Casimir inequalities for a spin-½ Heisenberg strip with four sites, one pentagon and one hexagon per cell

Each cell n ∈ ℤ has spins aₙ, bₙ, cₙ and dₙ of length ½ (ħ = 1), and

H = Σₙ [aₙ·bₙ + 4 (aₙ·cₙ + cₙ·bₙ₊₁ + bₙ·aₙ₊₁ + cₙ·dₙ) + dₙ·dₙ₊₁].

Bound the ground-state energy per cell, e, in exact rationals by adding angular momenta.

Bounds and percentage ranges are rounded outwards (lower ends down, upper ends up), but a fraction's decimal after ≈ is rounded to the nearest. The gap and percentages come from the printed bounds.

Averaged over n, let x = ⟨aₙ·bₙ⟩, y = ⟨aₙ·cₙ + cₙ·bₙ₊₁⟩/2, z = ⟨bₙ·aₙ₊₁⟩, u = ⟨cₙ·dₙ⟩ and v = ⟨dₙ·dₙ₊₁⟩, so that e = x + 8y + 4z + 4u + v. A block here is two groups of spins, with one coupling inside each and one between them. The pairs in a group of total length A add up to [A(A + 1) − Σs(s + 1)]/2, and groups of lengths A ≥ B have a scalar product in [−B(A + 1), AB]. A block's lowest level, averaged over its images under the lattice's symmetries, is a linear inequality on the means, and a linear program combines these.

Single bonds give x ≥ −3/4, y ≥ −3/4, z ≥ −3/4, u ≥ −3/4 and v ≥ −3/4, so e ≥ −3/4 − 6 − 3 − 3 − 3/4 = −27/2 = −13.5.

Blocks of three spins:
- b₁·(a₁ + a₂) ≥ −½×(1 + 1), so x + z ≥ −1 (the last optimum had −3/2).
- c₁·(a₁ + b₂) ≥ −½×(1 + 1), so y ≥ −1/2 (was −3/4).
- a₂·(b₁ + c₂) ≥ −½×(1 + 1), so y + z ≥ −1 (was −3/2).
- c₁·(a₁ + d₁) ≥ −½×(1 + 1), so y + u ≥ −1 (was −3/2).
- d₂·(d₁ + c₂) ≥ −½×(1 + 1), so u + v ≥ −1 (was −3/2).
Then e = (x + z) + 2y + 3(y + z) + 3(y + u) + (u + v) ≥ −1 − 1 − 3 − 3 − 1 = −9. An optimal point is x = −1/2, y = −1/2, z = −1/2, u = −1/2, v = −1/2.

Blocks of four spins:
- a₂·(b₁ + b₂ + c₂) ≥ −½×(3/2 + 1), so x + y + z ≥ −5/4 (was −3/2).
- c₁·(a₁ + d₁ + b₂) ≥ −½×(3/2 + 1), so 2y + u ≥ −5/4 (was −3/2).
- d₂·(d₁ + c₂ + d₃) ≥ −½×(3/2 + 1), so u + 2v ≥ −5/4 (was −3/2).
Then e = (x + y + z) + 3(y + z) + 3(y + u) + (1/2)(2y + u) + (1/2)(u + 2v) ≥ −5/4 − 3 − 3 − 5/8 − 5/8 = −17/2 = −8.5. An optimal point is x = −1/4, y = −1/4, z = −3/4, u = −3/4, v = −1/4. Such blocks of five or six gain nothing in x, y, z, u and v alone.

Bring in the uncoupled p = ⟨aₙ·dₙ + dₙ·bₙ₊₁⟩/2, q = ⟨aₙ·aₙ₊₁ + bₙ·bₙ₊₁⟩/2 and r = ⟨aₙ·bₙ₊₁⟩, which must cancel in the end:
- (a₁ + b₁ + a₂)² ≥ 3/4 (spin ½ or more) puts its three pairs' sum at or above (3/4 − 3×3/4)/2, so x + z + q ≥ −3/4.
- With a₁ + b₁ of length 0 or 1, −2 b₂·(a₁ + b₁) + a₁·b₁ is at least 0 − 3/4 = −3/4 or −1 + 1/4 = −3/4, so x − 2q − 2r ≥ −3/4.
- With a₁ + d₁ + b₂ of length ½ or 3/2, 3 c₁·(a₁ + d₁ + b₂) + a₁·d₁ + a₁·b₂ + d₁·b₂ is at least −9/4 − 3/4 = −3 or −15/4 + 3/4 = −3, so 6y + 3u + 2p + r ≥ −3.
- With a₁ + b₂ of length 0 or 1, −2 d₁·(a₁ + b₂) + a₁·b₂ is at least 0 − 3/4 = −3/4 or −1 + 1/4 = −3/4, so −4p + r ≥ −3/4.
Then e = (2/3)(x + z + q) + (1/3)(x − 2q − 2r) + (10/3)(y + z) + (4/3)(y + u) + (1/3)(2y + u) + (4/9)(6y + 3u + 2p + r) + (u + v) + (2/9)(−4p + r) ≥ −1/2 − 1/4 − 10/3 − 4/3 − 5/12 − 4/3 − 1 − 1/6 = −25/3 ≈ −8.3333. An optimal point is x = −1/12, y = −1/4, z = −3/4, u = −3/4, v = −1/4, p = 1/4, q = 1/12, r = 1/4.

All two-group blocks of up to six among nine consecutive spins (ordered a₁, b₁, c₁, d₁, a₂, …), with 21 unknowns, give e ≥ −65/8 = −8.125 from 12 inequalities, a separate certificate that is not printed. The uncoupled p, q and r were picked with hindsight, by trying subsets of the means in this program's certificate.

From above, take products of blocks in which two groups at full length are coupled to their least total spin. The projection theorem gives the moments, and a bond between blocks has their product. Periods of 1 and 2 cells were searched.
- Single spins, repeated every two cells: point a₁, d₁, a₂, c₂ up and b₁, c₁, b₂, d₂ down. Then x = −1/4, y = (−2×1/4 + 2×1/4)/4 = 0, z = −1/4, u = −1/4 and v = −1/4, so e ≤ −5/2 = −2.5.
- Pairs, repeated every cell: couple b₁ with a₂ to a singlet, so that ⟨b₁·a₂⟩ = −3/4; likewise c₁ with d₁. Then x = 0, y = 0, z = −3/4, u = −3/4 and v = 0, so e ≤ −6.
- Up to five spins: nothing lower was found.

Numerically, locally translation-invariant density matrices on 11 spins certify e ≥ −7.074 (1 s for the best cluster tried), and a matrix-product state of bond dimension 32 certifies e ≤ −6.970 (0.8 s). The gap between the rational bounds −65/8 (from all two-group blocks) and −6 is 2.125, about 30% of |e| ≈ 6.970. By the numerical bounds, the rational lower bound's own error is 49 to 55% of that gap.

The matrix-product state has x = −0.028, y = −0.251, z = −0.617, u = −0.607, v = −0.037, p = 0.180, q = 0.022 and r = 0.084 (uncertified). Its excess over −25/3 is the sum of each inequality's slack times its multiplier:

inequality | slack | multiplier | product
x + z + q ≥ −3/4 | 0.127 | 2/3 | 0.085
x − 2q − 2r ≥ −3/4 | 0.510 | 1/3 | 0.170
y + z ≥ −1 | 0.132 | 10/3 | 0.440
y + u ≥ −1 | 0.142 | 4/3 | 0.189
2y + u ≥ −5/4 | 0.141 | 1/3 | 0.047
6y + 3u + 2p + r ≥ −3 | 0.117 | 4/9 | 0.052
u + v ≥ −1 | 0.356 | 1 | 0.356
−4p + r ≥ −3/4 | 0.114 | 2/9 | 0.025

These products, from the rounded means, add up to 1.364.

With coupling J on the x and v bonds, e = Jx + 8y + 4z + 4u + Jv. Keep to coupled pairs. Other blocks then matter too:
- a₁·(b₁ + c₁) ≥ −½×(1 + 1), so x + y ≥ −1.
- d₂·(d₁ + d₃) ≥ −½×(1 + 1), so v ≥ −1/2.

J | optimal x, y, z, u, v | e ≥
0 to 4 | −1/4, −1/4, −3/4, −3/4, −1/4 | −8 − (1/2)J
4 to 8 | −3/4, −1/4, −1/4, −3/4, −1/4 | −6 − J
8 to 16 | −3/4, −1/4, −1/4, −1/4, −1/2 | −4 − (5/4)J